BC¹⁰⁺ at a bond length of 0.5: a moment bootstrap for the energy, and which identities to add

An electron moves around two fixed nuclei on the z axis: A, of charge 6, at z = −0.25, and B, of charge 5, at z = 0.25. Its distances are a from A and b from B. E is the ground-state energy. In atomic units, without the constant Coulomb energy between A and B,
  H = −∇²/2 + V, with V = −6/a − 5/b.
A large variational calculation gives E ≈ −29.2954 (computed), and the continuum starts at 0. The task is to prove a lower bound without a basis set.

Use the prolate spheroidal coordinates λ = 2(a + b) and μ = 2(a − b), and let p = λ² − μ², so that λ ≥ 1, −1 ≤ μ ≤ 1 and V = 4μ/p − 44λ/p. The lowest state is unique and has no nodes, so it is a function of λ and μ. With Δ = ∇²,
  |∇λ|² = 16(λ² − 1)/p, |∇μ|² = 16(1 − μ²)/p, ∇λ·∇μ = 0, Δλ = 32λ/p, Δμ = −32μ/p.

Let ψ be the lowest state, ⟨X⟩ the mean of X with weight |ψ|², and g = ∇ ln ψ. For any function f, ⟨f(H − E)⟩ = 0, which after integrating by parts reads
  ⟨f|g|²/2 + f(V − E) − Δf/4⟩ = 0.
For any vector field Y, integrating by parts gives
  ⟨Y·g + div Y/2⟩ = 0,
where div(h∇v) = ∇h·∇v + hΔv. Here Y and ∇f must stay bounded near the charges, have no jumps, and grow at most like a power, so that no boundary term is left. The bootstrap keeps a few of these identities, forgets that they come from a wave function, and allows any probability distribution of the configuration and of g that satisfies them. The bound is the lowest energy of any allowed distribution. An identity that this distribution already satisfies can't improve it alone. One that it violates may not either, if other distributions tie with it. To prove a bound, add the identities with multipliers, so that f and Y become sums. Completing the square in g gives
  ⟨f(V − E) − Δf/4 + div Y/2 − |Y|²/(2f)⟩ ≤ 0, provided that f ≥ 0.
So if the function in these brackets is nowhere negative with E₀ in place of E, then (E − E₀)⟨f⟩ ≥ 0, and E ≥ E₀. “Proved” means that this was verified rigorously for all configurations by Bernstein subdivision. Proved bounds are rounded down, and the gaps and their percentages come from the bounds and E as printed. Limits are for ε → 0⁺, and a vanishing probability can still add to a mean that is large there. The distributions are rounded, so they meet even the kept identities only to within about 3% of their terms.

Each round scans a list of 28 simple identities for single additions, taking each f with its matching Y. It also looks for groups, by adding all the identities up to some degree and, if they gain, dropping the least useful in turn. It sets aside additions that gain too little, are numerically doubtful, or would bring more than 6 new identities or 17 in all. Of the rest it keeps the one with the largest estimate of ln(old gap/new gap)/(n + 1), even if another has a better bound. Here n is the number of identities added, and the gap is to the computed E. Any other additions shown are picked afterwards, and only if their bounds are worse and don't nearly tie. The tests on the distributions also come afterwards, and play no part in the choice.

Start with (1) and (2):
  (1) f = 1: ⟨|g|²⟩/2 + 4⟨μ/p⟩ − 44⟨λ/p⟩ − E = 0.
  (2) Y = ∇λ: ⟨∇λ·g⟩ + 16⟨λ/p⟩ = 0.
With f = 1 and Y = 3∇λ, E ≥ −72 is proved, which leaves a gap of 43 to the computed E.
The allowed distribution with the lowest energy is about this one (computed), which no wave function has:
  probability 1 at λ = 1/ε + 1, μ = 0 (far away, in the midplane), with g = −3∇λ
  probability 6ε at λ = 1, μ = ε − 1 (at A), with g = −3∇λ

Round 1. Some of the candidate identities, tested on this distribution with E = −72:
  (3) Y = μ∇λ: ⟨μ∇λ·g⟩ + 16⟨λμ/p⟩ = 0.
    Here the left side is 0 − 48.0 ≈ −48.0.
  (4) Y = μ∇μ: ⟨μ∇μ·g⟩ + 8⟨1/p⟩ − 24⟨μ²/p⟩ = 0.
    Here the left side is 0 + 24.0 − 72.0 ≈ −48.0.
  (5) Y = ∇μ: ⟨∇μ·g⟩ − 16⟨μ/p⟩ = 0.
    Here the left side is 0 + 48.0 ≈ 48.0.
Adding identities to those kept so far would give (computed):
  (3): no gain (meaning under about 1% of what is left to gain)
  (4): E ≥ −33
  (5): E ≥ −60
Keep (4). With f = 1 and Y = 1.84∇λ − 1.4μ∇μ, E ≥ −32.7 is proved, which leaves a gap of 3.4.
The allowed distribution with the lowest energy is about this one (computed), which no wave function has:
  probability 1 at λ = 1.31, μ = −0.75 (0.14 from A), with g = −1.84∇λ − 1.05∇μ

Round 2. Some of the candidate identities, tested on this distribution with E = −32.7:
  (6) f = μ: ⟨μ|g|²⟩/2 + 8⟨μ/p⟩ − 44⟨λμ/p⟩ + 4⟨μ²/p⟩ − E⟨μ⟩ = 0.
    Here the left side is −15.1 − 5.2 + 37.5 + 2.0 − 24.5 ≈ −5.3.
  (3) as above.
    Here the left side is 13.7 − 13.6 ≈ 0.1.
  (7) Y = λ∇μ: ⟨λ∇μ·g⟩ − 16⟨λμ/p⟩ = 0.
    Here the left side is −8.3 + 13.6 ≈ 5.3.
  (5) as above.
    Here the left side is −6.4 + 10.4 ≈ 4.0.
Adding identities to those kept so far would give (computed):
  (3) and (6): E ≥ −31.5
  (7): E ≥ −31.4
  (5): E ≥ −31.3
Keep (5). With f = 1 and Y = 1.8∇λ + (0.36 − 1.12μ)∇μ, E ≥ −31.34 is proved, which leaves a gap of 2.0.
The allowed distribution with the lowest energy is about this one (computed), which no wave function has:
  probability 0.92 at λ = 1.32, μ = −0.71 (0.15 from A), with g = −1.8∇λ − 1.16∇μ
  probability 0.08 at λ = 1.32, μ = 1 (on the axis, 0.080 from B), with g = −1.8∇λ + 0.76∇μ

Round 3. Some of the candidate identities, tested on this distribution with E = −31.34:
  (6) as above.
    Here the left side is −10.9 − 3.4 + 24.4 + 1.9 − 18.0 ≈ −6.0.
  (3) as above.
    Here the left side is 8.97 − 8.86 ≈ 0.11.
  (8) Y = μ²∇μ: ⟨μ²∇μ·g⟩ + 16⟨μ/p⟩ − 32⟨μ³/p⟩ = 0.
    Here the left side is −3.45 − 6.72 + 5.06 ≈ −5.11.
Adding identities to those kept so far would give (computed):
  (3) and (6): E ≥ −30.59
  (3): no gain
  (8): E ≥ −30.36
Keep (8). With f = 1 and Y = 1.74∇λ + (0.41 − 1.22μ − 0.3μ²)∇μ, E ≥ −30.37 is proved, which leaves a gap of 1.1.
The allowed distribution with the lowest energy is about this one (computed), which no wave function has:
  probability 0.54 at λ = 1.33, μ = −0.77 (0.14 from A), with g = −1.74∇λ − 1.17∇μ
  probability 0.46 at λ = 1.33, μ = 0.68 (0.16 from B), with g = −1.74∇λ + 0.558∇μ

Round 4. Some of the candidate identities, tested on this distribution with E = −30.37:
  (6) as above.
    Here the left side is −3.38 − 0.91 + 6.68 + 1.74 − 3.13 ≈ 1.00.
  (3) as above.
    Here the left side is 2.44 − 2.43 ≈ 0.01.
  (9) Y = μ³∇μ: ⟨μ³∇μ·g⟩ + 24⟨μ²/p⟩ − 40⟨μ⁴/p⟩ = 0.
    Here the left side is 2.1 + 10.4 − 9.5 ≈ 3.0.
  (7) as above.
    Here the left side is −2.41 + 2.43 ≈ 0.02.
Adding identities to those kept so far would give (computed):
  (3) and (6): E ≥ −30.18
  (9): E ≥ −30.00
  (7): no gain
  (3): no gain
Keep (9). With f = 1 and Y = 1.72∇λ + (0.45 − 1.275μ − 0.25μ² + 0.16μ³)∇μ, E ≥ −30.03 is proved, which leaves a gap of 0.73.
The allowed distribution with the lowest energy is about this one (computed), which no wave function has:
  probability 0.64 at λ = 1.33, μ = −0.53 (0.20 from A), with g = −1.72∇λ − 1.03∇μ
  probability 0.22 at λ = 1.33, μ = 0.74 (0.15 from B), with g = −1.72∇λ + 0.566∇μ
  probability 0.14 at λ = 1.33, μ = −1 (on the axis, 0.083 from A), with g = −1.72∇λ − 1.32∇μ

Round 5. Some of the candidate identities, tested on this distribution with E = −30.03:
  (3) as above.
    Here the left side is 5.86 − 5.89 ≈ −0.03.
  (10) f = λ: ⟨λ|g|²⟩/2 − 8⟨λ/p⟩ − 44⟨λ²/p⟩ + 4⟨λμ/p⟩ − E⟨λ⟩ = 0.
    Here the left side is 22.9 − 8.4 − 61.7 − 1.5 + 39.9 ≈ −8.8.
  (11) f = μ²: ⟨μ²|g|²⟩/2 − 8⟨1/p⟩ + 24⟨μ²/p⟩ − 44⟨λμ²/p⟩ + 4⟨μ³/p⟩ − E⟨μ²⟩ = 0.
    Here the left side is 8.2 − 6.3 + 9.6 − 23.5 − 0.7 + 13.2 ≈ 0.5.
  (12) Y = μ²∇λ: ⟨μ²∇λ·g⟩ + 16⟨λμ²/p⟩ = 0.
    Here the left side is −8.50 + 8.54 ≈ 0.04.
  (13) f = λ²: ⟨λ²|g|²⟩/2 + 8⟨1/p⟩ − 24⟨λ²/p⟩ − 44⟨λ³/p⟩ + 4⟨λ²μ/p⟩ − E⟨λ²⟩ = 0.
    Here the left side is 30.5 + 6.3 − 33.6 − 82.0 − 2.0 + 53.1 ≈ −27.7.
Adding identities to those kept so far would give (computed):
  (3): no gain
  (10), (11), (12) and (13): E ≥ −29.52
  (11) and (12): E ≥ −29.90
Keep (10), (11), (12) and (13). Leaving one of them out would give, for example (computed):
  (10), (11) and (12) alone: E ≥ −29.90
  (10), (11) and (13) alone: E ≥ −29.65
With f = 1 − 0.114λ + 0.02λ² + 0.33μ² and Y = (1.48 + 0.6μ²)∇λ + (0.414 − 0.84μ − 0.15μ² − 0.16μ³)∇μ, E ≥ −29.53 is proved, which leaves a gap of 0.23.
The allowed distribution with the lowest energy is about this one (computed), which no wave function has:
  probability 0.512 at λ = 1.2, μ = −0.5 (0.18 from A), with g = −1.67∇λ − 0.838∇μ
  probability 0.29 at λ = 2.11, μ = 0.71 (0.35 from B), with g = −1.76∇λ + 0.31∇μ
  probability 0.13 at λ = 1.29, μ = 0.71 (0.15 from B), with g = −1.69∇λ + 0.3∇μ
  probability 0.055 at λ = 1.16, μ = −1 (on the axis, 0.040 from A), with g = −1.7∇λ − 1.03∇μ
  probability 0.013 at λ = 2.2, μ = −0.4 (0.45 from A), with g = −1.75∇λ − 0.819∇μ

Round 6. Some of the candidate identities, tested on this distribution with E = −29.53:
  (14) f = μ³: ⟨μ³|g|²⟩/2 − 24⟨μ/p⟩ + 48⟨μ³/p⟩ − 44⟨λμ³/p⟩ + 4⟨μ⁴/p⟩ − E⟨μ³⟩ = 0.
    Here the left side is 0.84 + 5.85 − 7.04 + 6.26 + 0.93 + 0.90 ≈ 7.74.
  (15) Y = λμ∇μ: ⟨λμ∇μ·g⟩ + 8⟨λ/p⟩ − 24⟨λμ²/p⟩ = 0.
    Here the left side is 3.1 + 8.1 − 11.2 ≈ 0.0.
  (16) Y = μ³∇λ: ⟨μ³∇λ·g⟩ + 16⟨λμ³/p⟩ = 0.
    Here the left side is −1.13 − 2.28 ≈ −3.41.
  (6) as above.
    Here the left side is 1.3 − 1.9 + 10.2 + 1.4 − 0.5 ≈ 10.5.
  (3) as above.
    Here the left side is −2.35 − 3.72 ≈ −6.07.
Adding identities to those kept so far would give (computed):
  (15): no gain
  (14) and (16): E ≥ −29.388
  (3) and (6): E ≥ −29.511
Keep (14) and (16). Leaving one of them out would give, for example (computed):
  (14) alone: E ≥ −29.509
  (16) alone: E ≥ −29.511
With f = 1 − 0.105λ + 0.018λ² + 0.2186μ² + 0.094μ³ and Y = (1.49453 + 0.4μ² + 0.16μ³)∇λ + (0.424 − 0.9532μ − 0.105μ² + 0.006μ³)∇μ, E ≥ −29.391 is proved, which leaves a gap of 0.096.
The allowed distribution with the lowest energy is about this one (computed), which no wave function has:
  probability 0.468 at λ = 1.3, μ = −0.52 (0.20 from A), with g = −1.68∇λ − 0.947∇μ
  probability 0.25 at λ = 1.27, μ = 0.48 (0.20 from B), with g = −1.68∇λ + 0.06∇μ
  probability 0.22 at λ = 2.25, μ = −0.81 (0.36 from A), with g = −1.76∇λ − 1.19∇μ
  probability 0.035 at λ = 1.06, μ = −0.96 (0.025 from A), with g = −1.68∇λ − 1.2∇μ
  probability 0.027 at λ = 1.33, μ = 1 (on the axis, 0.083 from B), with g = −1.71∇λ + 0.521∇μ

Round 7. Some of the candidate identities, tested on this distribution with E = −29.391:
  (15) as above.
    Here the left side is 3.4 + 8.0 − 11.0 ≈ 0.4.
  (17) Y = λ∇λ: ⟨λ∇λ·g⟩ + 24⟨λ²/p⟩ − 8⟨1/p⟩ = 0.
    Here the left side is −26.2 + 32.6 − 6.2 ≈ 0.2.
  (3) as above.
    Here the left side is 6.19 − 5.33 ≈ 0.86.
Adding identities to those kept so far would give (computed):
  (15): E ≥ −29.383
  (17): E ≥ −29.369
  (3): E ≥ −29.387
Keep (17). With f = 1 − 0.057λ + 0.02λ² + 0.2097μ² + 0.11μ³ and Y = (1.5153 + 0.1λ + 0.36μ² + 0.19μ³)∇λ + (0.453 − 1.0505μ − 0.115μ² + 0.038μ³)∇μ, E ≥ −29.371 is proved, which leaves a gap of 0.076.
One more round was tried, but did not end in a better proved bound.

With 13 identities, the gap is 0.18% of the first one, and 0.26% of the binding energy.